An exciton in a trap: a lower bound from the local energy, built term by term

Particles 1 and 2 move with masses 1 and 4 and charges −1 and 1, around a fixed centre. The distances of 1 and 2 from the centre are a and b, and from each other u. Throughout, ∇² stands for Σ∇ᵢ²/mᵢ and ∇f·∇g for Σ∇ᵢf·∇ᵢg/mᵢ, summed over the moving particles. Harmonic traps of frequencies 1 and 0.4 pull 1 and 2 towards the centre. E is the ground-state energy. In units with ħ = 1, in which the Coulomb energy of unit charges at unit distance is 1,
  H = −∇²/2 + V, with V = −1/u + a²/2 + 8b²/25.
A large variational calculation gives E ≈ 1.05124 (computed). The task is to prove a lower bound without a basis set.

The configurations are |a − b| ≤ u ≤ a + b. The cosines of the triangle's angles at 1, 2 and the centre are c₁ = (a² + u² − b²)/(2au), c₂ = (b² + u² − a²)/(2bu) and c = (a² + b² − u²)/(2ab). The lowest state is unique and has no nodes, so it is a function of a, b and u. With Δ = ∇²,
  |∇a|² = 1, |∇b|² = 1/4, |∇u|² = 5/4, ∇a·∇b = 0, ∇a·∇u = c₁, ∇b·∇u = c₂/4, Δa = 2/a, Δb = 1/(2b), Δu = 5/(2u).

The local energy of φ = exp(−S) is
  W = Hφ/φ = V + ΔS/2 − |∇S|²/2.
For any state ψ of this form, integration by parts gives ⟨ψ|H − W|ψ⟩ = ∫|∇ψ − ψ∇φ/φ|²/2 ≥ 0, so E ≥ inf W (Barta's inequality). Here S must be finite inside the region. It may have cusps, but no kink across a surface, which would add a delta function to W. W is concave in the coefficients of S, so optimizing them is a convex problem with one constraint for each configuration, and only a few constraints are active. Adding a multiple of f to S changes W at the rate Δf/2 − ∇S·∇f. It can raise the best bound by at most its coefficient times the sum of these rates, weighted by the active constraints' Lagrange multipliers. Limits are for ε → 0⁺. Where W diverges, the constraint is that its leading coefficient is not negative, and the rates are those of that coefficient. The rates use the printed coefficients. Multipliers and optimized values are only computed. The multipliers add up to 1, apart from those where W diverges, and negligible ones are left out. “Proved” means that W ≥ the bound, with its denominators cleared, was verified rigorously for all configurations by Bernstein subdivision. Proved bounds are rounded down, and the gaps and their percentages come from the bounds and E as printed.

Start with S = αu + βa² + γb², for which
  W = (5α − 4)/(4u) − 5α²/8 + 3β + 3γ/4 + (1 − 4β²)a²/2 − 2αβac₁ + (16 − 25γ²)b²/50 − αγbc₂/2.
With γ = 0.6, β = 0.34 and α = 0.8, E ≥ 0.69 is proved, which leaves a gap of 0.36 to the computed E.
At the optimum, the active constraints are:
  (1) a = 1.01, b = 0.84, u = 1.85 (in line on opposite sides of the centre): multiplier 1
  (2) a = ε, b = 2ε, u = ε (both at the centre, in line on the same side of the centre): εW → 5α/4 − 1, multiplier 1

Each new term comes from a scan of simple ones, with constants sized from the variational wave function. Every candidate in turn is added, with all the coefficients roughly optimized, and one is picked by how much of the gap it closes, with a penalty for a long Δf. The other candidates shown are sampled afterwards, favouring those that gain, but leaving out any that beat it or nearly tie. Pairs of the candidates shown are tried too, though some may be skipped. A pair is kept only if it looks clearly better than those tried that include the term picked and have no tiny coefficient. The search also tries dropping a term that it added earlier, or changing any constant in it. These tries are reported only when they are adopted.

Round 1. About 170 candidates are tried for a term δf, including these:
  f = ln(3 + u), Δf = 5/(2u(3 + u)) − 5/(4(3 + u)²).
  f = (u − a)³/(1 + b)², Δf = −6(u − a)²/(a(1 + b)²) + 15(u − a)²/(2u(1 + b)²) + 3(9 − 8c₁)(u − a)/(2(1 + b)²) − (u − a)³/(b(1 + b)³) − 3c₂(u − a)²/(1 + b)³ + 3(u − a)³/(2(1 + b)⁴). It makes εW → −3δ/4 at a = ε, b = 1 + ε, u = 1, so δ ≤ 0.
  f = ln(1 + (b − u)²), Δf = (b − u)/(b(1 + (b − u)²)) − 5(b − u)/(u(1 + (b − u)²)) + (3 − c₂)/(1 + (b − u)²) + 2(b − u)²(c₂ − 3)/(1 + (b − u)²)². It makes εW → −δ/4 at a = 1 + ε, b = ε, u = 1, so δ ≤ 0.
  f = (a − b)/(0.3 + u), Δf = 2/(a(0.3 + u)) − 1/(2b(0.3 + u)) − 5(a − b)/(2u(0.3 + u)²) + (c₂ − 4c₁)/(2(0.3 + u)²) + 5(a − b)/(2(0.3 + u)³). It makes εW → −5δ/26 at a = 1 + ε, b = ε, u = 1, and εW → 10δ/13 at a = ε, b = 1 + ε, u = 1, so δ = 0.
  f = (b − u)²/(5 + b + u)³, Δf = (b − u)/(b(5 + b + u)³) − 5(b − u)/(u(5 + b + u)³) + (3 − c₂)/(5 + b + u)³ − 3(b − u)²/(2b(5 + b + u)⁴) − 15(b − u)²/(2u(5 + b + u)⁴) + 12(b − u)/(5 + b + u)⁴ + 6(3 + c₂)(b − u)²/(5 + b + u)⁵. It makes εW → −5δ/1728 at a = 1 + ε, b = ε, u = 1, so δ ≤ 0.
With all the coefficients optimized again:
  f | rates at (1), (2) | weighted sum | best δ | bound
  ln(3 + u) | −0.29, 0.42 | 0.13 | 1.9 | 0.92
  (u − a)³/(1 + b)² | −0.39, 0 | −0.39 | no gain (meaning under about 1% of what is left to gain)
  ln(1 + (b − u)²) | −1.1, 0 | −1.1 | −0.092 | 0.78
  (b − u)²/(5 + b + u)³ | −0.0028, 0 | −0.0028 | −17 | 0.74
Keep ln(3 + u), so that S = αu + βa² + γb² + δ ln(3 + u).
With δ = 2, γ = 0.79, β = 0.42 and α = 0.15, E ≥ 0.913 is proved, which leaves a gap of 0.14.
At the optimum, the active constraints are:
  (1) a = 1.02, b = 0.42, u = 0.6 (in line on the same side of the centre): multiplier 0.77
  (2) a = 0.9, b = 1.9, u = 2.8 (in line on opposite sides of the centre): multiplier 0.23

Round 2. About 170 candidates are tried for a term ηf, including these:
  f = a²/(3 + a + b + u), Δf = 6/(3 + a + b + u) − a²/(2b(3 + a + b + u)²) − 5a²/(2u(3 + a + b + u)²) − 2a(3 + 2c₁)/(3 + a + b + u)² + a²(5 + 4c₁ + c₂)/(3 + a + b + u)³. It makes εW → −η/100 at a = 1 + ε, b = ε, u = 1, so η ≤ 0.
  f = (a − b)²/(0.3 + u)², Δf = 4(a − b)/(a(0.3 + u)²) − (a − b)/(b(0.3 + u)²) + 5/(2(0.3 + u)²) − 5(a − b)²/(u(0.3 + u)³) + 2(a − b)(c₂ − 4c₁)/(0.3 + u)³ + 15(a − b)²/(2(0.3 + u)⁴). It makes εW → −50η/169 at a = 1 + ε, b = ε, u = 1, so η ≤ 0.
  f = a²/(2 + b + u), Δf = 6/(2 + b + u) − a²/(2b(2 + b + u)²) − 5a²/(2u(2 + b + u)²) − 4ac₁/(2 + b + u)² + a²(3 + c₂)/(2 + b + u)³. It makes εW → −η/36 at a = 1 + ε, b = ε, u = 1, so η ≤ 0.
  f = b(u − a)/(0.5 + a + u). It makes εW → −10η/9 at a = ε, b = 1 + ε, u = 1, so η ≤ 0.
With all the coefficients optimized again:
  f | rates at (1), (2) | weighted sum | best η | bound
  a²/(3 + a + b + u) | −0.19, 0.073 | −0.13 | −0.34 | 0.958
  (a − b)²/(0.3 + u)² | −2.8, 0.26 | −2.1 | −0.034 | 0.952
  a²/(2 + b + u) | −0.38, 0.12 | −0.27 | −0.22 | 0.966
  b(u − a)/(0.5 + a + u) | −0.15, −0.45 | −0.22 | −0.0098 | 0.920
Keep a²/(2 + b + u), so that S = αu + βa² + γb² + δ ln(3 + u) + ηa²/(2 + b + u).
With η = −0.21, δ = 2.23, γ = 0.797, β = 0.488 and α = 0.07, E ≥ 0.963 is proved, which leaves a gap of 0.088.
At the optimum, the active constraints are:
  (1) a = 0.47, b = 0.15, u = 0.62 (in line on opposite sides of the centre): multiplier 0.52
  (2) a = 1.03, b = 0.43, u = 1.46 (in line on opposite sides of the centre): multiplier 0.22
  (3) a = 1.56, b = 0.95, u = 0.61 (in line on the same side of the centre): multiplier 0.2
  (4) a = 1.9, b = 3.3, u = 5.2 (in line on opposite sides of the centre): multiplier 0.06

Round 3. About 170 candidates are tried for a term ζf, including these:
  f = ln(5 + b + u), Δf = 1/(2b(5 + b + u)) + 5/(2u(5 + b + u)) − (3 + c₂)/(2(5 + b + u)²).
  f = (u − a)²/(5 + a + u)³, Δf = −4(u − a)/(a(5 + a + u)³) + 5(u − a)/(u(5 + a + u)³) + (9 − 8c₁)/(2(5 + a + u)³) − 6(u − a)²/(a(5 + a + u)⁴) − 15(u − a)²/(2u(5 + a + u)⁴) − 3(u − a)/(5 + a + u)⁴ + 3(9 + 8c₁)(u − a)²/(5 + a + u)⁵. It makes εW → −5ζ/432 at a = ε, b = 1 + ε, u = 1, so ζ ≤ 0.
  f = ln(10 + a + b + u), Δf = 2/(a(10 + a + b + u)) + 1/(2b(10 + a + b + u)) + 5/(2u(10 + a + b + u)) − (5 + 4c₁ + c₂)/(2(10 + a + b + u)²). It makes εW → ζ/12 at a = ε, b = 1 + ε, u = 1, so ζ ≥ 0.
  f = ln(0.5 + b + u), Δf = 1/(2b(0.5 + b + u)) + 5/(2u(0.5 + b + u)) − (3 + c₂)/(2(0.5 + b + u)²).
With all the coefficients optimized again:
  f | rates at (1), (2), (3), (4) | weighted sum | best ζ | bound
  ln(5 + b + u) | 0.34, −0.12, 0.026, −0.35 | 0.13 | 0.49 | 0.986
  (u − a)²/(5 + a + u)³ | 0.00047, −0.000046, −0.0046, 0.0021 | −0.00056 | no gain
  ln(10 + a + b + u) | 0.26, −0.11, −0.10, −0.31 | 0.072 | 0.31 | 0.973
  ln(0.5 + b + u) | 1.1, −0.46, 0.0015, −0.53 | 0.44 | 0.075 | 0.974
Keep ln(5 + b + u), so that S = αu + βa² + γb² + δ ln(3 + u) + ηa²/(2 + b + u) + ζ ln(5 + b + u).
With ζ = 0.5, η = −0.26, δ = 2.1, γ = 0.799, β = 0.495 and α = 0.005, E ≥ 0.984 is proved, which leaves a gap of 0.067.
At the optimum, the active constraints are:
  (1) a = 0.77, b = 0.62, u = 1.39 (in line on opposite sides of the centre): multiplier 0.72996
  (2) a = 0.01, b = 0.3, u = 0.29 (in line on the same side of the centre): multiplier 0.12
  (3) a = 2.52, b = 2.05, u = 0.47 (in line on the same side of the centre): multiplier 0.09
  (4) a = 1.4, b = 1.02, u = 0.38 (in line on the same side of the centre): multiplier 0.06
  (5) a = 1, b = 51, u = 50 (in line on the same side of the centre): multiplier 0.00004

Round 4. About 170 candidates are tried for a term κf, including these:
  f = b(u − a)/(0.5 + a + u). It makes εW → −10κ/9 at a = ε, b = 1 + ε, u = 1, so κ ≤ 0.
  f = ab/(0.5 + a + b)², Δf = a/(2b(0.5 + a + b)²) + 2b/(a(0.5 + a + b)²) − 2a/(0.5 + a + b)³ − 8b/(0.5 + a + b)³ + 15ab/(2(0.5 + a + b)⁴). It makes εW → 4κ/9 at a = ε, b = 1 + ε, u = 1, so κ ≥ 0.
  f = u²/(5 + a + b), Δf = 15/(2(5 + a + b)) − 2u²/(a(5 + a + b)²) − u²/(2b(5 + a + b)²) − u(4c₁ + c₂)/(5 + a + b)² + 5u²/(2(5 + a + b)³). It makes εW → −κ/36 at a = ε, b = 1 + ε, u = 1, so κ ≤ 0.
One more from the sample is left out, because its weighted sum of rates is unreliable.
With all the coefficients optimized again:
  f | rates at (1), (2), (3), (4), (5) | weighted sum | best κ | bound
  b(u − a)/(0.5 + a + u) | −0.017, −50, 0.70, 0.77, −20 | −5.9 | no gain
  ab/(0.5 + a + b)² | −0.099, 44, −0.023, −0.043, 0.0074 | 5.2 | no gain
  u²/(5 + a + b) | −0.20, 0.31, 0.17, 0.33, −18 | −0.074 | −0.48 | 1.000
Keep u²/(5 + a + b), so that S = αu + βa² + γb² + δ ln(3 + u) + ηa²/(2 + b + u) + ζ ln(5 + b + u) + κu²/(5 + a + b).
With κ = −0.5, ζ = 0.6, η = −0.24, δ = 0.2, γ = 0.796, β = 0.49 and α = 0.617, E ≥ 0.997 is proved, which leaves a gap of 0.054.
At the optimum, the active constraints are:
  (1) a = 0.79, b = 0.6, u = 1.17 (114° apart as seen from the centre): multiplier 0.828
  (2) a = 2.17, b = 1.45, u = 0.72 (in line on the same side of the centre): multiplier 0.12
  (3) a = 0.1, b = 0.35, u = 0.25 (in line on the same side of the centre): multiplier 0.05
  (4) a = 3, b = 12.5, u = 12.5 (83° apart as seen from the centre): multiplier 0.002
  (5) a = 0.3, b = 0.3 + ε, u = ε (particles 1 and 2 together): εW → 5α/4 + 5δ/12 + 25ζ/106 − 45η/2116 − 1, multiplier 0.22

Round 5. The term ln(3 + u) now adds little, as the others alone can reach 0.999.
Drop it, so that S = αu + βa² + γb² + ηa²/(2 + b + u) + ζ ln(5 + b + u) + κu²/(5 + a + b).
With κ = −0.55, ζ = 0.7, η = −0.24, γ = 0.79, β = 0.491 and α = 0.664, E ≥ 0.997 is proved, which leaves a gap of 0.054.
At the optimum, the active constraints are:
  (1) a = 0.81, b = 0.62, u = 1.13 (104° apart as seen from the centre): multiplier 0.878
  (2) a = 2.3, b = 1.5, u = 0.8 (in line on the same side of the centre): multiplier 0.1
  (3) a = 0.1, b = 0.35, u = 0.25 (in line on the same side of the centre): multiplier 0.02
  (4) a = 3.1, b = 10.9, u = 11 (84° apart as seen from the centre): multiplier 0.002
  (5) a = 0.3, b = 0.3 + ε, u = ε (particles 1 and 2 together): εW → 5α/4 + 25ζ/106 − 45η/2116 − 1, multiplier 0.31

Round 6. About 170 candidates are tried for a term δf, including these:
  f = (a − b)²/(5 + a + b)³, Δf = 4(a − b)/(a(5 + a + b)³) − (a − b)/(b(5 + a + b)³) + 5/(2(5 + a + b)³) − 6(a − b)²/(a(5 + a + b)⁴) − 3(a − b)²/(2b(5 + a + b)⁴) − 9(a − b)/(5 + a + b)⁴ + 15(a − b)²/(5 + a + b)⁵.
  f = (a − b)²/(2 + a + b)³, Δf = 4(a − b)/(a(2 + a + b)³) − (a − b)/(b(2 + a + b)³) + 5/(2(2 + a + b)³) − 6(a − b)²/(a(2 + a + b)⁴) − 3(a − b)²/(2b(2 + a + b)⁴) − 9(a − b)/(2 + a + b)⁴ + 15(a − b)²/(2 + a + b)⁵.
  f = b/(1 + b), Δf = 1/(2b(1 + b)³).
  f = (a − b)²/(5 + a + b), Δf = 4(a − b)/(a(5 + a + b)) − (a − b)/(b(5 + a + b)) + 5/(2(5 + a + b)) − 2(a − b)²/(a(5 + a + b)²) − (a − b)²/(2b(5 + a + b)²) − 3(a − b)/(5 + a + b)² + 5(a − b)²/(2(5 + a + b)³).
  f = ln(2 + u²), Δf = 15/(2(2 + u²)) − 5u²/(2 + u²)².
  f = b²/(2 + a + u), Δf = 3/(2(2 + a + u)) − 2b²/(a(2 + a + u)²) − 5b²/(2u(2 + a + u)²) − bc₂/(2 + a + u)² + b²(9 + 8c₁)/(2(2 + a + u)³).
With all the coefficients optimized again:
  f | rates at (1), (2), (3), (4), (5) | weighted sum | best δ | bound
  (a − b)²/(5 + a + b)³ | 0.0042, −0.0026, −0.025, 0.0073, 0 | 0.0029 | no gain
  (a − b)²/(2 + a + b)³ | 0.025, −0.0082, −0.29, 0.016, 0 | 0.015 | no gain
  b/(1 + b) | −0.051, −0.062, 0.096, −0.031, 0 | −0.049 | −0.23 | 1.008
  (a − b)²/(5 + a + b) | 0.19, −0.22, −0.73, 0.095, 0 | 0.13 | no gain
  ln(2 + u²) | −0.21, −0.19, 1.5, −0.85, 0 | −0.18 | −0.024 | 1.001
  b²/(2 + a + u) | 0.090, 0.24, −0.14, −2.4, −0.021 | 0.089 | 0.075 | 1.003
Keep b/(1 + b), so that S = αu + βa² + γb² + ηa²/(2 + b + u) + ζ ln(5 + b + u) + κu²/(5 + a + b) + δb/(1 + b).
With δ = −0.23, κ = −0.5, ζ = 1.2, η = −0.25, γ = 0.796, β = 0.492 and α = 0.573, E ≥ 1.007 is proved, which leaves a gap of 0.044.

So far, S = 0.573u + 0.492a² + 0.796b² − 0.25a²/(2 + b + u) + 1.2 ln(5 + b + u) − 0.5u²/(5 + a + b) − 0.23b/(1 + b)
gives E ≥ 1.007. The gap is 12% of the first one. Optimized, all the terms give 1.008, and leaving out one that was added earlier would give:
  without a²/(2 + b + u): 0.947
  without ln(5 + b + u): 0.986
  without u²/(5 + a + b): 0.84

The search went further. Those steps are left out, as each gained little or was not proved, but they did lead to a better bound. The best one proved is E ≥ 1.012, which leaves a gap of 0.039, and comes from
  S = 0.533u + 0.4939a² + 0.797b² − 0.25a²/(2 + b + u) + 1.4 ln(5 + b + u) − 0.49u²/(5 + a + b) − 0.26b/(1 + b) + 0.026(u − a)³/(2 + b)².